Inner projections for two electrons in a three-dimensional trap, with truncated Coulomb repulsion

Two electrons in ℝ³ have H = ½(p₁² + p₂² + r₁² + r₂²) + V in oscillator units, with V = 5/(0.5 + r) at distance r. E is the lowest level with relative angular momentum 2 (a singlet) and an unexcited centre of mass.

Bounds are rounded outwards (lower ones down, upper ones up). Gaps come from the printed numbers.

Write the state as f(r) times the free r² exp(−r²/4). On f, H = 5 + K + V, and means ⟨…⟩ have the weight r⁶ exp(−r²/2). Here Krᵏ = k rᵏ − k(k + 5) rᵏ⁻², so Kr² = −14 + 2r² and Kr³ = −24r + 3r³. Its levels are 0, 2, 4, … ⟨Krᵏ⟩ = 0 and ⟨r⟩ = μ = (16/5)√(2/π) ≈ 2.553231 give ⟨r²⟩ = 7, ⟨r³⟩ = 8μ, ⟨r⁴⟩ = 63, ⟨r⁵⟩ = 80μ, ⟨r⁶⟩ = 693 and ⟨r⁷⟩ = 960μ.

Schwarz's inequality gives V ≥ |g⟩⟨g|/⟨g²/V⟩ for any g. Choosing g = (K − ε)f makes this weaker repulsion solvable: it lifts as many of K's levels above ε as the quadratic form G = ⟨fg⟩ + ⟨g²/V⟩ has negative directions. Try f = 1, with Kf = 0 and 1/V = (0.5 + r)/5:
⟨(0.5 + r)f²⟩ = ⟨1/2 + r⟩ = 1/2 + μ.
So G ≈ 0.61065ε² − ε, negative from 0 to 1.638. Hence E − 5 ≥ 1.637.

At ε = 1.654, one level must be lifted:
f = 1 + 0.14r² − 0.013r³
g = −3.614 + 0.312r + 0.04844r² − 0.017498r³
⟨fg⟩ ≈ ⟨−3.614 + 0.312r − 0.45752r² + 0.073164r³ + 0.0027256r⁴ − 0.00307944r⁵ + 0.000227474r⁶⟩ ≈ −4.825245
⟨g²/V⟩ ≈ ⟨1.3060996 + 2.3866856r − 0.47630523r² − 0.034885854r³ + 0.030483189r⁴ − 0.0018839843r⁵ − 0.00030842325r⁶ + 0.000061236001r⁷⟩ ≈ 4.825128.
G ≈ −0.000117 < 0, so E − 5 ≥ 1.654. Bazley's projection on 1, 2, 4, 8 and 16 of K's eigenfunctions gives 1.637, 1.6516, 1.65412, 1.654523 and 1.6545718.

Building f from the first n of 1, r², r³, …, with Rayleigh–Ritz in the same, encloses E − 5. Gaps are relative to V's shift of this level, about 1.65.
n | lower | upper | gap | time
2 | 1.6516 | 1.6566 | 0.30% | 7 ms
3 | 1.65406 | 1.65477 | 0.043% | 9 ms
4 | 1.65447 | 1.65461 | 0.0085% | 10 ms
6 | 1.6545710 | 1.6545778 | 0.00041% | 20 ms
8 | 1.65457646 | 1.65457696 | 3.0×10⁻⁵% | 30 ms
12 | 1.6545769109 | 1.6545769160 | 3.1×10⁻⁷% | 70 ms
So 6.6545769109 ≤ E ≤ 6.6545769160.